4 + 3 unequal charges on the sphere S² with the Gaussian core exp(−3r²)

7 classical particles lie on the unit sphere in ℝ³: 4 of kind A with charge q = 1 and 3 of kind B with charge q = 2. A pair at chord distance r has the energy qq′ times exp(−3r²). Enclose the lowest total energy E₀.

Bounds are rounded outwards (lower ones down, upper ones up). Unless stated otherwise, gaps come from the printed bounds.

With t = x·y = 1 − r²/2, two unit charges have f(t) = exp(6t − 6). The zonal polynomials of S² are P₁ = t, P₂ = (3t² − 1)/2, P₃ = (5t³ − 3t)/2, P₄ = (35t⁴ − 30t² + 3)/8, … By the addition theorem, Σ_ij z_i z_j P_k(t_ij) ≥ 0 for any weights z.

First take z = q. Then any h = Σ c_k P_k ≤ f with c₁, c₂, … ≥ 0 gives E₀ ≥ [100c₀ − 16h(1)]/2, as Σq = 10 and Σq² = 16. That is the Delsarte–Yudin problem for M = 25/4 ≈ 6.25 equal particles. If their low multipoles vanished, a particle's partners would have Σ t^j = M⟨t^j⟩ − 1, with the uniform average ⟨t^j⟩, that is −1, 1.0833, −1, 0.25, … The best h of degree m touches f at the nodes t of their Gauss or Radau rule, with weights w, and proves 8 Σ w f. The table uses the unrounded t and w.
m | t (w) | f(t) | lower bound
1 | −4/21 (5.25) | 0.0007905 | 0.033
2 | −1 (1.08), 0.020 (4.17) | 6.144×10⁻⁶, 0.002788 | 0.0930
3 | −0.929 (1.25), 0.040 (4) | 9.421×10⁻⁶, 0.003149 | 0.1008

A single h touches f at the same t for all pairs, whatever their charges. Instead give pairs of the kinds a and b their own h_ab = c_ab + Σ G_k[a, b] P_k ≤ f. If the matrices G_k are positive semidefinite, each multipole term T_k = ½ Σ_ij q_i q_j G_k[a_i, a_j] P_k(t_ij) is nonnegative, and E is a constant plus Σ_pairs qq′(f − h_ab) + Σ T_k. A certificate of degree 3, checked in interval arithmetic, is
h_AA = 0.022547 + 0.05253 P₁ + 0.04534 P₂ + 0.01832 P₃
h_AB = 0.015067 + 0.03284 P₁ + 0.02589 P₂ + 0.00872 P₃
h_BB = 0.009869 + 0.02054 P₁ + 0.01479 P₂ + 0.00416 P₃
The G_k pass an exact positivity test, with determinants 5.0×10⁻⁷, 2.9×10⁻⁷, 1.7×10⁻⁷. The constant is qq′c_ab for each pair, less ½q² Σ_k G_k[a, a] for each particle:
E₀ ≥ 6 × 0.022547 + 24 × 0.015067 + 12 × 0.009869 − 2 × 0.11619 − 6 × 0.03949 = 0.145998.

Semidefinite programs give the best certificates. The middle columns are the dual optimum's nearest shell with at least 0.05 partners, as t (partners), and are uncertified.
degree | A around A | A around B | B around B | lower bound | seconds
1 | −0.104 (3) | −0.172 (4) | −0.241 (2) | 0.036 | 0.04
2 | 0.154 (2.73) | 0.053 (2.68) | −0.046 (2) | 0.1114 | 0.07
3 | 0.255 (1.81) | 0.114 (2.86) | −0.014 (1.48) | 0.1462 | 0.09
4 | 0.255 (1.81) | 0.114 (2.86) | −0.014 (1.48) | 0.1462 | 0.1
7 | 0.26 (1.86) | 0.116 (2.77) | −0.024 (1.57) | 0.1467 | 0.2
14 | 0.26 (1.86) | 0.116 (2.76) | −0.025 (1.58) | 0.1467 | 0.3

The best of 800 numerical descents (point group C2v) has its nearest pairs in these ranges (up to four in a row).
pairs | t (partners) | energy of all such pairs
A around A | 0.36 to 0.35 (1.5), −0.75 (1), −0.89 (0.5) | 0.06288
A around B | 0.24 (0.67), 0.03 to −0.01 (2.67), −0.82 (0.67) | 0.08432
B around B | −0.04 (1.33), −1 (0.67) | 0.01554
So 0.1467 ≤ E₀ ≤ 0.1628. Relative to the upper bound, the gap is 38% with a single h of degree 3, and with matrices 78% at degree 1, 32% at 2, 10% at 3, 10% at 4, 9.9% at 7 and 9.9% at 14.

From unrounded values, the last gap comes from f − h on AB pairs (53%), f − h on AA pairs (30%), T₂ (12%), T₆ (2%) and other terms, each no larger (3% in all). In the degree-14 certificate, the top eigenvectors of G₁, G₂, …, times the charges, weight a B 1.26, 1.14, 0.99 times as much as an A, against the charge ratio 2.